Local-energy lower bounds in the singlet M = 0⁺ sector of charges −1, −1, +5 with masses 1, 1, 1 in a plane

Particles 1, 2 and 3 have charges −1, −1, +5 and masses 1, 1, 1, and move in a continuous plane, with 1/r potentials. The first two are identical, with spin ½. With ħ = 1,
H = p₁²/2 + p₂²/2 + p₃²/2 − 5/r₁ − 5/r₂ + 1/r₁₂,
where r₁ and r₂ are measured from particle 3 and p₃ = −p₁ − p₂.
The singlet M = 0⁺ sector has angular momentum 0, even parity under reflection and symmetry in the positions of 1 and 2. Its continuum starts at E∞ = −25, the 1s energy of the pair (1, 3), whose reduced mass is 0.5. Bound the bottom E₁ of its spectrum from below without knowing any higher level, with gaps relative to the binding energy B = E∞ − E₁.

Bounds and the final range are rounded outwards (lower ends down, upper ends up). Gaps come from the printed numbers.

Barta's inequality. Take φ = exp(−S), which needn't be normalizable. Writing ψ = φf gives ⟨H⟩ = ∫ |φ|² Σᵢ|∇ᵢf|²/(2mᵢ) + ⟨Hφ/φ⟩, so E₁ is at least the infimum of the local energy Hφ/φ = V + Σᵢ(ΔᵢS − |∇ᵢS|²)/(2mᵢ). The poles of the potential V cancel if S's slope in each distance is exactly that pair's reduced mass times its attraction, divided by ½ (in a plane), here 0.5 × 5/0.5 and −0.5 × 1/0.5. That gives S₀ = 5r₁ + 5r₂ − r₁₂ and, with θᵢ the angle at particle i,
Hφ/φ = −51 + 5 cos θ₁ + 5 cos θ₂ − 25 cos θ₃.
This is least on a straight line, since a stationary triangle would need all three cosines' coefficients to share a strict sign. With particle 1, 2 or 3 in the middle it is −76, −76 or −16, so E₁ ≥ −76. Dropping the repulsion and p₃² gives −100, which is worse. From above, 154 Hylleraas terms give E₁ ≤ −45.981, which sets the scale B ≈ 20.98.

Cubic corrections. Take S = S₀ + P/(ℓ² + r₁² + r₂²) with ℓ = 0.5, where the cubic P leaves those slopes unchanged wherever two particles meet. Hφ/φ is concave in P, so the best P solves a convex problem. Its terms were dropped one at a time, always the one least missed on a sample of triangles. The table admits them in the reverse order, and gives the best bound so far:
term added | E₁ ≥ | gap/B
r₁₂² | −76 | 1.4
(r₁³ + r₂³) | −61 | 0.72
(r₁ + r₂)(r₁r₂ − r₁₂²) | −59.8 | 0.66
r₁₂³ | −59.8 | 0.66
[r₁r₂(r₁ + r₂ − r₁₂) + r₁₂(r₁² + r₂²)/2] | −57.3 | 0.54
(r₁² + r₂²) | −57.1 | 0.53
With all the terms, ℓ = 0.07 gives −64.1, ℓ = 0.2 gives −58.8 and ℓ = 1 gives −60.2.

Certificates. Clearing denominators turns Hφ/φ − E into a polynomial of degree 11, and its Bernstein coefficients are checked to be nonnegative on boxes of size and shape that cover all triangles, however large. With P's coefficients rounded, which can cost a little,
P = 1.37r₁₂² − 1.79(r₁³ + r₂³) proves E₁ ≥ −61;
P = 1.36r₁₂² − 2.35(r₁³ + r₂³) − 1.19r₁₂³ − 1.48(r₁ + r₂)(r₁r₂ − r₁₂²) + 2.38[r₁r₂(r₁ + r₂ − r₁₂) + r₁₂(r₁² + r₂²)/2] proves E₁ ≥ −57.4. On a few triangles, the local energy of S₀ compares as follows with that for the last P, whose three parts use the unrounded slopes:
r₁, r₂, r₁₂ | Hφ/φ for S₀ | S's three slopes | V | terms linear in S | quadratic term | Hφ/φ
0.2, 0.4, 0.2 | −76 | 5.00, 3.38, 0.787 | −33 | 40 | −53 | −46
0.2, 0.4, 0.6 | −16 | 4.66, 2.92, 2.24 | −35.83 | 21.36 | −38.71 | −53.18
0.2, 1, 0.8 | −76 | 5.35, 1.93, 1.71 | −29 | 33 | −40 | −36
0.4, 0.6, 0.8 | −37 | 4.17, 2.55, 2.00 | −20 | 8 | −35 | −47
0.6, 0.8, 1 | −44 | 4.02, 2.69, 1.67 | −13.6 | 5.4 | −33.8 | −42.0
0.8, 1, 0.2 | −76 | 4.77, 3.59, −0.199 | −6.25 | 9.80 | −53.07 | −49.52

What holds the cubic bound down at ℓ = 0.5. The dual optimum (uncertified) is a distribution over the triangles where Hφ/φ is least, here with r₁ ≤ r₂. Each row merges nearby triangles and shows the heaviest:
weight | r₁, r₂, r₁₂
34% | 0.268, 0.268, 0.452
29% | ≈ 0, 0.192, 0.192 (flat)
24% | 0.111, 0.111, ≈ 0 (flat)
13% | infinitely large, as 0.23 : 1.00 : 0.77 (flat)
< 1% | all others

Higher degrees. Take S = S₀ + P/(ℓ² + r₁² + r₂²)ⁿ, with P of degree 2n + 1 and ℓ from a coarse scan:
n | coefficients | ℓ | E₁ ≥ | gap/B | seconds
1 | 6 | 0.5 | −57.1 | 0.53 | 0.6
2 | 23 | 0.3 | −48.17 | 0.10 | 2
3 | 55 | 0.2 | −46.511 | 0.025 | 9
4 | 106 | 0.1 | −46.212 | 0.011 | 70
So −46.212 ≤ E₁ ≤ −45.981. The binding energy lies between 20.981 and 21.212.